A spin glass with unequal bonds on the kagome lattice, repeating every 18 sites

The infinite kagome lattice consists of the integer points (x, y) with x and y not both even, with metric R² = x² + xy + y². Spins σ = ±1 have H = −Σ J σσ′, with bonds on the pairs at R² = 1. The couplings have periods (6,0) and (0,4). A cell's sites are a (1,0), b (3,0), c (5,0), d (0,1), e (1,1), f (2,1), g (3,1), h (4,1), i (5,1), j (1,2), k (3,2), l (5,2), m (0,3), n (1,3), o (2,3), p (3,3), q (4,3), r (5,3). Two letters name a bond, which may cross into the next cell. Unless listed, J = 1.

Sample 1: J = −1 on an, bg, ch, di, dl, hi, jm, pq; J = −2 on gk; J = 2 on bp, fj, il, lq, lr, no, op, qr; J = −3 on cm, fg, gh; J = 3 on ao, bf, bq, ef, hk, jn, kp.
Sample 2: J = −1 on bq, il, lr; J = 2 on ad, ao, ch, fg, lq; J = −3 on hi, jm, kp, mn; J = 3 on bg, bp, dl, ef, pq.
Sample 3: J = −1 on ad; J = −2 on bq; J = 2 on ae, bg, ch, ci, gk, hi, hk; J = −3 on dl, ko, pq; J = 3 on ao, ef, ej, fg, gh, il, jn, lr.
Sample 4: J = −1 on ad, bf, bp, ef, hk, il, op; J = −2 on ae, fg; J = 2 on dl, hi, jn, kp; J = −3 on bg, bq, ch, cr, de, ej; J = 3 on an, ko, qr.

Bound each sample's ground-state energy per cell, E₀, over all configurations of the infinite lattice.

Per cell, E = −S + 2W, where S is the sum of the strengths |J|, and W is that sum over the broken (positive) terms. A loop with a negative product of J is frustrated: it must break a bond. If such loops are weighted so that those through each term add to at most its strength, their total weight is at most W. Those tried here repeat no letter, and loops must close in the infinite lattice.

Sample 1 has S = 65. Its shortest candidates have 3 terms (ano, bpq, cmr, jmn), and the best weights give W ≥ 4. Breaking an, cr, jm, pq in every cell would pay for these, but gives bpkhilq no break. Allowing up to 6, 7, 8 terms (6, 20, 62 candidates) gives 4, 5, 6.
The certificate puts weight 1 on ano, cmr, jmn, aefbqpo, bpkhilq, bpkhcilq. So E₀ ≥ −65 + 2·6 = −53.
Setting σ = +1 only on c, g, i, l, q, r breaks an, bq, jm, mr, so W = 6 and E₀ = −53. The shortest loops proved 67% of W. A ground state can break terms with spare strength only at zero density, and here these are ad, ao, bf, bg, cm, de, di, dl, ef, ej, fg, fj, gh, gk, hk, jn, ko, kp, lr, no, op, qr.

Sample 2 has S = 59. Its shortest candidates have 3 terms (bpq, chi, dil, kop, lqr), and the best weights give W ≥ 5. Breaking bq, ci, di, ko, lr in every cell would pay for these, but gives hilqpk no break. Allowing up to 6, 7, 8 terms (8, 21, 65 candidates) gives 5, 6, 7.
The certificate puts weight 1 on bpq, chi, dil, aefbpko, dejmrql, fgkponj, bghcrlqp. So E₀ ≥ −59 + 2·7 = −45.
Setting σ = +1 only on c, h, k, m, r breaks bq, ci, gh, gk, il, ko, qr, so W = 7 and E₀ = −45. The shortest loops proved 71% of W. Strength is spare on ad, an, ao, bg, cm, dl, ef, fg, hi, hk, jm, kp, mn, pq.

Sample 3 has S = 66. Its shortest candidates have 3 terms (ade, dil, kop), and the best weights give W ≥ 3. Breaking ad, di, kp in every cell would pay for these, but gives bghcrq no break. Allowing up to 6, 7 terms (8, 33 candidates) gives 5, 7.
The certificate puts weight 1 on ade, dil, kop, anjfgko, bghcmrq, bghcrlq, efgkonj. So E₀ ≥ −66 + 2·7 = −52.
Setting σ = +1 only on d, q breaks de, di, ko, lq, qr, so W = 7 and E₀ = −52. The shortest loops proved 43% of W. Strength is spare on ae, ao, bf, bp, ci, dl, ef, ej, fg, gh, hi, hk, il, jm, jn, lr, mn, pq.

Sample 4 has S = 60. Its shortest candidates have 3 terms (ade, bfg, chi, cmr, dil, ghk, kop), and the best weights give W ≥ 7. Breaking ad, bf, ci, cm, di, gh, op in every cell would pay for these, but gives fgkonj no break. Allowing up to 6, 7, 8 terms (10, 29, 73 candidates) gives 7, 7, 8.
The certificate puts weight 1 on ade, bfg, chi, cmr, dil, ghk, kop, aefgbpko. So E₀ ≥ −60 + 2·8 = −44.
Setting σ = +1 only on b, c, e breaks ad, ci, cm, fg, hk, il, op, so W = 8 and E₀ = −44. The shortest loops proved 88% of W. Strength is spare on an, bg, bq, ch, cr, de, dl, ej, fj, hi, jm, jn, ko, lq, lr, mn, no, pq, qr.

All this took 0.3 s, with the cell's loops already listed.